Josephson array at offset charge 1/2 on the strained honeycomb lattice: moment bootstrap

On the infinite strained honeycomb lattice (zigzag chains, joined by vertical bonds), each site has a phase θ and an integer charge n = −i∂/∂θ. A site has 2 zigzag bonds and 1 vertical bond. With ν = n − 1/2 and θ_ij = θ_i − θ_j,
H = ½ Σ ν_i² − Σ_zigzag cos θ_ij − ¼ Σ_vertical cos θ_ij.
Bound the ground-state energy per site, e.

Bounds and proved ranges are rounded outwards (lower ends down, upper ends up). Gaps come from the rounded bounds.

A first lower bound is an uncertainty relation. Let C + iS = Σ_zigzag exp i(θ − θ_j) + ¼ exp i(θ − θ_vertical) around a site, so that C² + S² ≤ 81/16. For A = ν − i(0.4)S, A†A ≥ 0 reads ν² ≥ 0.4C − 0.16S². A site's energy is at least ½ν² − ½C ≥ 0.08C² − 0.3C − 0.405, so e ≥ −0.68625. Using instead ν² ≥ 1/4 and C ≤ 9/4 gives −1.

Trial states give the upper bounds −0.4413 from a mean-field product with ⟨n⟩ = 0.50 and |⟨exp iθ⟩| = 0.81; −0.4704 from a product of clusters of 4 sites.

The bootstrap works with the moments of a large periodic lattice's ground state, which stays a ground state when averaged over the space group, complex conjugation, the global phase and (θ, ν) → (−θ, −ν). Let 1 be a neighbour of site 0 across a zigzag bond and 2 be a neighbour across a vertical bond, with a prime for another such neighbour, and average over the choices. Products are Weyl-ordered. Then
e = ½⟨ν²⟩ − ⟨cos(θ₀ − θ₁)⟩ − (1/8)⟨cos(θ₀ − θ₂)⟩.
Minimizing this under constraints that the ground state obeys gives a lower bound. For any operators O, the matrix ⟨O†O′⟩ is positive (positivity), and ⟨[H, O]⟩ = 0 (stationarity). As no O can lower the energy, the matrix G(O, O′) = ½⟨O†[H, O′] + O′†[H, O]⟩ is positive too (stability). For example,
⟨[H, ν₀ exp i(θ₀ − θ₁)]⟩ = −1/2 − ½⟨cos(θ₁ − θ₁′)⟩ − (1/8)⟨cos(θ₁ − θ₂)⟩ − ⟨ν₀ν₁ cos(θ₀ − θ₁)⟩ + ⟨ν₀² cos(θ₀ − θ₁)⟩ + ½⟨cos(2θ₀ − 2θ₁)⟩ + ½⟨cos(2θ₀ − θ₁ − θ₁′)⟩ + (1/8)⟨cos(2θ₀ − θ₁ − θ₂)⟩ = 0
⟨[H, ν₀ exp i(θ₀ − θ₂)]⟩ = −1/8 − ⟨cos(θ₁ − θ₂)⟩ − ⟨ν₀ν₂ cos(θ₀ − θ₂)⟩ + ⟨ν₀² cos(θ₀ − θ₂)⟩ + (1/8)⟨cos(2θ₀ − 2θ₂)⟩ + ⟨cos(2θ₀ − θ₁ − θ₂)⟩ = 0
G(ν, ν) = ⟨cos(θ₀ − θ₁)⟩ + (1/8)⟨cos(θ₀ − θ₂)⟩
G(exp(iθ), exp(iθ)) = 1/2
G(ν exp(iθ), ν exp(iθ)) = 1/8 + (3/2)⟨ν²⟩ + ⟨cos(θ₀ − θ₁)⟩ + (1/8)⟨cos(θ₀ − θ₂)⟩
G(exp(iθ), ν exp(iθ)) = 1/4 + ⟨ν²⟩

The first rung is positivity for the operators 1, ν₀, and ν_j and exp ±iθ_0j for the 3 neighbours j of site 0. Later rungs add stationarity and stability, which grow with the moments in use, and these groups of operators (not counting any that the first rung has):
phases (19 operators): exp iθ within three steps
far (51 operators): ν and exp iθ_ij on bonds with an end within two steps
two-step (18 operators): exp iθ_ik for two-step paths ijk that contain site 0
doubles (24 operators): exp 2iθ_ij on bonds at site 0, and exp ±i(θ_ji + θ_jk) for paths ijk that contain site 0
kicks (20 operators): exp iθ_i times 1, ν_i, ν_j or exp iθ_ij on the same bonds
currents (12 operators): ν_i exp ±iθ_ij there
integers: ⟨O†N(N − 1)O′⟩ is positive for phase factors O, as N = n₀ or n₀ + n_j is a whole number
Each dual certificate is checked in interval arithmetic. Its residual is controlled by a priori bounds from ⟨ν²⟩ ≤ 2.6, which holds because e is at most the energy of n = 0.

Each row keeps the earlier constraints. Where there was a choice, the first column shows the gap that each candidate would leave, and the best was taken. Gaps to −0.4704 are relative to the best trial state's gain over the state n = 0, which is 1/8 + 0.4704 = 0.5954.
gap if added | added | moments | largest matrix | e ≥ | gap | seconds (other candidates excluded)
– | first rung | 13 | 11 | −0.6113 | 24% | 0.01
phases 24%, far 19%, two-step 19%, doubles 14%, kicks 14%, currents 14%, integers 24%, stationarity 24%, stability 24% | kicks | 40 | 20 | −0.5509 | 14% | 0.02
phases 10%, far 9.3%, two-step 12%, doubles 13%, currents 14%, integers 14%, stationarity 13%, stability 13% | far | 128 | 62 | −0.5259 | 9.3% | 0.08
phases 9.1%, two-step 9.2%, doubles 9.0%, currents 8.5%, integers 9.3%, stationarity 9.1%, stability 9.1% | currents | 167 | 74 | −0.5212 | 8.5% | 0.1
phases 8.5%, two-step 7.9%, doubles 6.5%, integers 8.2%, stationarity 7.2%, stability 6.5% | stability | 242 | 74 | −0.5091 | 6.5% | 0.2
phases 6.5%, two-step 6.4%, doubles 5.6%, integers 6.5%, stationarity 6.3% | doubles | 583 | 98 | −0.5035 | 5.6% | 0.7
phases 5.6%, two-step 5.4%, integers 5.6%, stationarity 5.3% | stationarity | 583 | 98 | −0.5021 | 5.3% | 0.8
phases 5.3%, two-step 5.2%, integers 5.3% | two-step | 768 | 116 | −0.5012 | 5.2% | 1
phases 5.2%, integers 5.2% | phases | 912 | 116 | −0.5012 | 5.2% | 2
– | integers | 954 | 116 | −0.5012 | 5.2% | 2
The last rung has 121 stationarity equations. Its gap is 7.2% without far, 6.4% without currents, 6.1% without stability, 6.1% without doubles, 5.4% without stationarity, 5.3% without two-step and still 5.2% without any one of kicks, integers or phases.

Some optimal moments of the first and last rungs follow. They are uncertified, and quantities at an optimum use their unrounded values. Extremizing a moment on the last rung, with the energy held below the best trial state's, proves a range for it. A dash marks a first-rung moment that isn't in e.
moment | first rung | last rung | proved range
⟨ν²⟩ | 0.39 | 0.54 | 0.47 to 0.67
⟨cos(θ₀ − θ₁)⟩ | 0.722 | 0.696 | 0.638 to 0.722
⟨cos(θ₀ − θ₂)⟩ | 0.68 | 0.62 | 0.29 to 0.69
⟨ν₀ν₁⟩ | – | −0.16 | −0.22 to −0.08
⟨cos(2θ₀ − 2θ₁)⟩ | – | 0.243 | 0.179 to 0.275
At the last optimum, G(exp(iθ), ν exp(iθ))² ≤ G(exp(iθ), exp(iθ)) G(ν exp(iθ), ν exp(iθ)) reads 0.794² ≤ 0.500 × 1.72. In all, −0.5012 ≤ e ≤ −0.4704. Fitted to the last rung's moments, the operator A ≈ ν₀ − 0.67i Σ_zigzag sin θ_0j − 0.33i Σ_vertical sin θ_0j + 0.1i Σ_zigzag sin 2θ_0j + 0.04i Σ_vertical sin 2θ_0j has ⟨A†A⟩ = 0.028 before rounding, against 0.54 for its first term alone, so its square is a nearly tight constraint.

With kicks, far, currents, stability and doubles added, at other Josephson couplings:
factor | e ≥ | trial state's e | ⟨ν²⟩
1/4 | −0.041 | 0.023 | 0.01 to 0.36
1/2 | −0.158 | −0.115 | 0.09 to 0.49
2 | −1.336 | −1.287 | 0.66 to 0.96
4 | −3.177 | −3.120 | 1.07 to 1.36